14 particles with the logarithmic repulsion −ln r in a periodic 2D cell

14 identical classical particles lie in a periodic cell of area 14, which is a rhombus with cos γ = 1/4. They and their images interact by v(r) = −ln r, in a uniform neutralizing background. Enclose e₀, the least value of the energy per particle e.

Bounds, including those on the frustration, are rounded outwards (lower ones down, upper ones up). Gaps come from the printed bounds.

The edges are 3.803, 3.803, and the wave exp(2πik·x) with indices (n₁ n₂) has k² = q/27.111, where q = 2n₁² + 2n₂² − n₁n₂. Take Ewald's split v = s + w with s = ½E₁(πr²), and let a hat denote the Fourier transform. Then e = b + ½ Σ s(r) + ½ Σ m ŵ(k). The first sum is over a particle's partners and images, averaged over particles, and the second over k ≠ 0, with m = |Σ exp(2πik·x)|²/196. The constant is b = [−ŝ(0) − w(0)]/2 = −0.6804863877. Both sums are nonnegative, so e₀ ≥ −0.6805.

A Bravais lattice fits if its reciprocal basis has integer indices with determinant ±14. The best found are:
basis | q | first three r (partners) | ½ Σ s | ½ Σ m ŵ | e, at most
(1 4) (4 2) | 30, 32 | 1.052 (2), 1.086 (4), 1.842 (4) | 0.0089847836 | 0.0110631016 | −0.660438502
(3 −1) (2 4) | 23, 32 | 0.921 (2), 1.086 (2), 1.398 (2) | 0.012975 | 0.016639 | −0.65087
(2 −2) (3 4) | 20, 38 | 0.859 (2), 1.184 (2), 1.331 (2) | 0.01736 | 0.02302 | −0.6401
(1 3) (5 1) | 17, 47 | 0.792 (2), 1.317 (2), 1.331 (2) | 0.02616 | 0.03617 | −0.6181
None of 304 numerical descents beats the first.

Following Delsarte and Yudin, move a function g(x) = Σ g_k cos(2πk·x)/14 from the first sum to the second. Both stay nonnegative if g lies below s summed over images and g_k ≥ −ŵ(k), and the bound rises by [g₀ − g(0)]/2. Linear programs find g, and Taylor bounds on boxes prove the inequality. Gaps are relative to the 0.0200 between b and the upper bound. Unused waves have g_k = 0, so their ½ Σ m ŵ is dropped, which is listed for the best trial on the same scale. The relaxed (dual) optimum can give an unused wave an impossible m ≤ −0.002, and the first with k² < 5.5 is named.
q up to | waves | lower bound | gap | dropped | violated | seconds
8 | 16 | −0.6773 | 84% | 55% | m(2 −1) = −0.34 | 0.2
18 | 30 | −0.6726 | 61% | 55% | m(2 −2) = −0.50 | 0.2
30 | 46 | −0.66937 | 45% | 33% | m(3 −3) = −0.31 | 0.4
57 | 94 | −0.6605046 | 0.33% | under 0.1% | m(4 −3) = −0.0077 | 0.5 (second of two passes)
83 | 138 | −0.66044288 | 0.022% | under 0.1% | m(7 2) = −0.0088 | 1.4
128 | 218 | −0.660438602 | 0.00050% | under 0.1% | m(8 5) = −0.0032 | 1.5 (second of two passes)
So −0.660438602 ≤ e₀ ≤ −0.660438502. The smallest gaps also reflect the solver's tolerance, which tightens from row to row.

Some waves of the best certificate, with m averaged over those related by symmetry (uncertified; 0 means zero within the solvers' tolerance):
indices | number | q | k | ŵ | ŵ + g_k | m, relaxed | m, trial
(1 0) | 4 | 2 | 0.272 | 1.71 | 1.71 | 0 | 0
(1 1) | 2 | 3 | 0.333 | 1.02 | 1.01 | 0 | 0
(1 −1) | 2 | 5 | 0.429 | 0.483 | 0.476 | 0 | 0
(2 0) | 4 | 8 | 0.543 | 0.213 | 0.201 | 0 | 0
(2 −1) | 4 | 12 | 0.665 | 0.0895 | 0.0760 | 0 | 0
(2 2) | 2 | 12 | 0.665 | 0.0895 | 0.0758 | 0 | 0
(3 1) | 4 | 17 | 0.792 | 0.0354 | 0.0221 | 0 | 0
(3 0) | 4 | 18 | 0.815 | 0.0298 | 0.0171 | 0 | 0
(2 −2) | 2 | 20 | 0.859 | 0.0213 | 0.0105 | 0 | 0
(3 2) | 4 | 20 | 0.859 | 0.0213 | 0.00984 | 0 | 0
(3 −1) | 4 | 23 | 0.921 | 0.0131 | 0.00424 | 0 | 0
(3 3) | 2 | 27 | 0.998 | 0.00700 | 0 | 0.0025 | 0
(4 1) | 4 | 30 | 1.052 | 0.00445 | 0 | 0.50 | 0.50
(3 −2) | 4 | 32 | 1.086 | 0.00331 | 0 | 0.50 | 0.50
(4 0) | 4 | 32 | 1.086 | 0.00331 | 0 | 0.0033 | 0
(4 2) | 4 | 32 | 1.086 | 0.00331 | 0 | 0.50 | 0.50
(4 −1) | 4 | 38 | 1.184 | 0.00139 | 0.00053 | 0 | 0
(4 3) | 4 | 38 | 1.184 | 0.00139 | 0 | 0.00088 | 0
(3 −3) | 2 | 45 | 1.288 | 0.000521 | 0.0012 | 0 | 0
(5 1) | 4 | 47 | 1.317 | 0.000396 | 0.00039 | 0 | 0

The infinite triangular crystal has e = −0.660558714. This cell provably frustrates it, by between 0.000120 and 0.000121 per particle.